A wire network of seven cells at flux 1/12 per square

· 1 1 ·
2 1 3 4
5 6 7 ·

Equal digits mark the unit squares of one cell, and thin wires follow the cells' outlines. With f = 1/12 flux quanta per square, bound the lowest eigenvalue λ of (−i d/ds − a)², where a is the vector potential along a wire and junctions are Kirchhoff. In a superconductor, λ sets the Little–Parks shift of Tc.

Bounds are rounded outwards (lower ones down, upper ones up). Percentages come from the printed bounds.

From the picture's lower left corner, the junctions are at A(1, 2), B(3, 2), C(0, 1), D(1, 1), E(2, 1), F(3, 1), G(1, 0), H(2, 0). A ring of length P whose flux is δ from an integer costs at least (2πδ/P)². Share out each wire's kinetic energy among rings:

cells enclosed | wires | P | flux | level | share | share×level ≥
5 | CD CG DG | 4 | 1/12 | π²/576 | 1/6 | 0.0028
2, 5 | AC AD CG DG | 6 | 1/6 | π²/324 | 1/6 | 0.0050
1, 2, 3 | AB AC BF CD DE EF | 10 | 5/12 | π²/144 | 1/6 | 0.0114
1, 5, 6 | AB AD BE CD CG EH GH | 12 | 5/12 | 25π²/5184 | 1/6 | 0.0079
3, 4, 7 | BE BF′ EH FH | 8 | 1/4 | π²/256 | 1/3 | 0.0128
1, 2, 3, 5 | AB AC BF CG DE DG EF | 12 | 1/2 | π²/144 | 1/6 | 0.0114
1, 2, 3, 6 | AB AC BF CD DG EF EH GH | 12 | 1/2 | π²/144 | 1/6 | 0.0114
1, 3, 4, 7 | AB AD BF′ DE EH FH | 12 | 1/2 | π²/144 | 1/6 | 0.0114
1, 3, 5, 6 | AB AD BF CD CG EF EH GH | 12 | 1/2 | π²/144 | 1/6 | 0.0114
3, 4, 6, 7 | BE BF′ DE DG FH GH | 10 | 1/3 | π²/225 | 1/3 | 0.0146
2, 3, 4, 5, 6, 7 | AC AD BE BF′ CG DE FH GH | 14 | 1/2 | π²/196 | 1/6 | 0.0083

No wire's shares may exceed 1 in all, and each wire collects share×level from every ring through it. The phase θ is for later.

wire | cells beside it | ℓ | θ = 2πf∫x dy | share used | cost per probability
AB | 1 | 4 | −π/3 | 1 | 0.0114 + 0.0079 + 0.0114 + 0.0114 + 0.0114 + 0.0114 = 0.0649
AC | 2 | 2 | 0 | 5/6 | 0.0050 + 0.0114 + 0.0114 + 0.0114 + 0.0083 = 0.0475
AD | 1, 2 | 1 | −π/6 | 5/6 | 0.0050 + 0.0079 + 0.0114 + 0.0114 + 0.0083 = 0.0440
BE | 1, 3 | 2 | −π/3 | 1 | 0.0079 + 0.0128 + 0.0146 + 0.0083 = 0.0436
BF | 3, 4 | 1 | −π/2 | 2/3 | 0.0114 + 0.0114 + 0.0114 + 0.0114 = 0.0456
BF′ | 4 | 3 | −2π/3 | 1 | 0.0128 + 0.0114 + 0.0146 + 0.0083 = 0.0471
CD | 2, 5 | 1 | 0 | 5/6 | 0.0028 + 0.0114 + 0.0079 + 0.0114 + 0.0114 = 0.0449
CG | 5 | 2 | 0 | 1 | 0.0028 + 0.0050 + 0.0079 + 0.0114 + 0.0114 + 0.0083 = 0.0468
DE | 1, 6 | 1 | 0 | 1 | 0.0114 + 0.0114 + 0.0114 + 0.0146 + 0.0083 = 0.0571
DG | 5, 6 | 1 | −π/6 | 1 | 0.0028 + 0.0050 + 0.0114 + 0.0114 + 0.0146 = 0.0452
EF | 3, 7 | 1 | 0 | 2/3 | 0.0114 + 0.0114 + 0.0114 + 0.0114 = 0.0456
EH | 6, 7 | 1 | −π/3 | 1 | 0.0079 + 0.0128 + 0.0114 + 0.0114 + 0.0114 = 0.0549
FH | 7 | 2 | −π/2 | 1 | 0.0128 + 0.0114 + 0.0146 + 0.0083 = 0.0471
GH | 6 | 1 | 0 | 1 | 0.0079 + 0.0114 + 0.0114 + 0.0146 + 0.0083 = 0.0536

The cheapest wire bounds the whole, so λ ≥ 0.0436, set by BE. From above, London's trial state has constant modulus. If its phase winds (0, 0, 0, 0, 0, 0, 0) times around the cells, its loop currents 2πj obey Kirchhoff's equations, with lengths as resistances and winding − flux as the source:

8j₁ − j₂ − 2j₃ − j₆ = −1/4
−j₁ + 4j₂ − j₅ = −1/12
−2j₁ + 4j₃ − j₄ − j₇ = −1/12
−j₃ + 4j₄ = −1/12
−j₂ + 4j₅ − j₆ = −1/12
−j₁ − j₅ + 4j₆ − j₇ = −1/12
−j₃ − j₆ + 4j₇ = −1/12

Thus j ≈ (−0.0645838, −0.0492129, −0.0771330, −0.0401166, −0.0489344, −0.0631915, −0.0559145), and Σj×(right side) ≈ 0.0440212. Times 4π², over the total length 23, this gives λ ≤ 0.07557. The windings (1, 0, 0, 0, 0, 0, 0) give the next-lowest value, 0.1322.

Solving on each wire gives an exact count. The levels below k² number Σ⌊kℓ/π⌋ plus the negative pivots of the Hermitian matrix with diagonal Σ cot kℓ and off-diagonals −Σexp(iθ)/sin kℓ.

Here every kℓ is below π, so only the pivots count.

k | pivots, A to H | count
0.2644 | 5.97, 6.73, 6.44, 8.35, 10.5, 3.83, 4.59, 0.0037 | 0
0.2645 | 5.97, 6.73, 6.43, 8.34, 10.5, 3.82, 4.59, −0.00029 | 1

The count gives 0.069907 ≤ λ ≤ 0.069961. The rings reach 62% of that upper bound, and London's exceeds it by 8.0%.

The three methods at this and other fields:

flux f | rings' bound, best shares | λ | London's bound | windings
1/16 | 0.0264 | 0.0411 to 0.0412 | 0.0426 | (0, 0, 0, 0, 0, 0, 0)
1/12 | 0.0469 | 0.069907 to 0.069961 | 0.0756 | (0, 0, 0, 0, 0, 0, 0)
1/8 | 0.0678 | 0.109 to 0.110 | 0.116 | (1, 0, 0, 0, 0, 0, 0)
3/16 | 0.0901 | 0.144 to 0.145 | 0.162 | (1, 0, 0, 0, 0, 0, 0)
1/4 | 0.0907 | 0.195 to 0.196 | 0.294 | (1, 0, 0, 0, 0, 0, 0)
3/8 | 0.123 | 0.251 to 0.252 | 0.448 | (1, 0, 1, 0, 1, 0, 0)
1/2 | 0.137 | 0.264 to 0.265 | 0.467 | (2, 0, 0, 1, 1, 0, 1)